How low can the lattice energy of rigid-ion ZnSiO₃ be, over all crystal structures?

Ions are modelled as classical hard spheres with central point charges: Zn²⁺ of radius 0.6 Å, Si⁴⁺ of radius 0.35 Å and O²⁻ of radius 1.4 Å. Two ions that don't overlap have the energy Z_i Z_j/r, with r in Å, so the unit is e²/(4πε₀ Å), about 14.4 eV. The radii only define a model, which needn't reproduce a real compound. Bound E₀, the infimum of the Ewald energy per formula unit over all periodic arrangements with the composition ZnSiO₃, at any density and with any cell.

Bounds are rounded outwards (lower ones down, upper ones up), and the separate crystals' energies up. Gaps come from the printed bounds, as does the final percentage saved, which is rounded up.

Onsager spreads each charge over its ion's surface. By Newton's theorem no pair energy changes, and the total with the self-energies Z²/(2R) is a nonnegative field energy. So E₀ ≥ −(4/0.6 + 16/0.35 + 12/1.4)/2 ≈ −(6.6667 + 45.7143 + 8.5714)/2 ≥ −30.5. Shells of like sign may overlap, since that only lowers their repulsion. So the cations' shells can grow by δ if the anions' shrink by δ. The best δ solves 4/(0.6 + δ)² + 16/(0.35 + δ)² = 12/(1.4 − δ)², and δ = 0.62 gives E₀ ≥ −(4/1.22 + 16/0.97 + 12/0.78)/2 ≈ −(3.2787 + 16.4948 + 15.3846)/2 ≥ −17.58.

The contact distances are Zn–Zn 1.2, Zn–Si 0.95, Zn–O 2, Si–Si 0.7, Si–O 1.75, O–O 2.8, and the radius ratios are 0.43 and 0.25. Each structure type (or its antitype) below has its free parameters tuned within a range and is shrunk until ions touch. Only the nearest shells are listed.
type | O around Zn | O around Si | touching, to 0.5% | volume (Å³) | E, at most
ilmenite (c/a = 2.81) | 3 at 2.01, 3 at 2.06 | 3 at 1.75, 3 at 2.34 | Zn–O, Si–O, O–O | 49.6 | −13.234
tilted perovskite (c/a = 2.69) | 6 at 2.00, 6 at 3.58 | 3 at 1.75, 6 at 2.80 | Zn–O, Si–O, O–O | 49.9 | −13.150
cubic perovskite | 12 at 2.80, 24 at 4.85 | 6 at 1.98, 24 at 4.43 | O–O | 62.1 | −12.503
BaNiO₃ (c/a = 0.8) | 12 at 2.86–2.88, 15 at 4.93–4.94 | 6 at 1.98, 6 at 3.80 | O–O | 65.8 | −11.599
The first is R-3 (hexagonal axes) with a = 4.962 and c/a = 2.812, Si at (0, 0, 0.37), Zn at (0, 0, 0.158), O at (0.32, −0.014, 0.249). Separate crystals, ZnO (rock salt type, −3.495) + SiO₂ (ideal cristobalite type, −10.179), give −13.674, which is lower.
The ilmenite type lies 4.346 above the better smearing bound. No shells overlap in it, so all of that is field energy.

More generally, replace each pair energy by a smooth h_ij(r) that is no larger beyond contact. If the matrix of Fourier transforms ĥ_ij(k) is positive semidefinite, the sum of h over all pairs and self-pairs is a sum of squares over k, so E₀ ≥ −[h_ZnZn(0) + h_SiSi(0) + 3h_OO(0)]/2. A semidefinite program takes h_ij as a Gaussian-smoothed pair energy plus a polynomial in r² times a Gaussian, and interval arithmetic verifies it. Its dual is the relaxed optimum, a set of neighbour shells (uncertified, and counted only above 0.02 neighbours) that no crystal need have. Gaps are relative to the best lattice energy found.
method | O touching Zn | O touching Si | h_ZnZn(0), h_SiSi(0), h_OO(0) | lower bound | gap | seconds (per Gaussian width)
ionic radii | – | – | 6.667, 45.714, 2.857 | −30.5 | 123% | –
shifted radii | – | – | 3.279, 16.495, 5.128 | −17.58 | 29% | –
degree 3 | 3.08 | 6.64 | 2.484, 11.757, 5.086 | −14.75 | 7.9% | 0.5
degree 7 | 2.9 | 5.99 | 2.4647, 11.6237, 4.8693 | −14.349 | 4.9% | 0.9
degree 15 | 2.89 | 5.92 | 2.467, 11.644, 4.843 | −14.320 | 4.7% | 2.1
Degree 23 gave no better verified bound. So −14.320 ≤ E₀ ≤ −13.674.

nearest shells | relaxed optimum | ilmenite type
Zn around Zn | 3.78 at 3.62, 3.03 at 4.44 | 3 at 2.88, 1 at 4.41
Si around Zn | 3.03 at 3.40, 0.044 at 4.16 | 1 at 2.96, 3 at 3.33
O around Zn | 2.89 at 2.00, 9.56 at 3.84 | 3 at 2.01, 3 at 2.06
Si around Si | 8.82 at 3.17, 4 at 3.88 | 3 at 3.04, 1 at 3.63
O around Si | 5.92 at 1.75, 23.2 at 3.59 | 3 at 1.75, 3 at 2.34
O around O | 12.6 at 2.80, 12.4 at 4.29 | 7 at 2.80–2.81, 1 at 2.88
Without the hard cores between like charges, the bound falls to −15.72, and the optimum has O–O pairs at 2.06.

So forming ZnSiO₃ from the separate crystals above can save at most 4.8% of their lattice energy.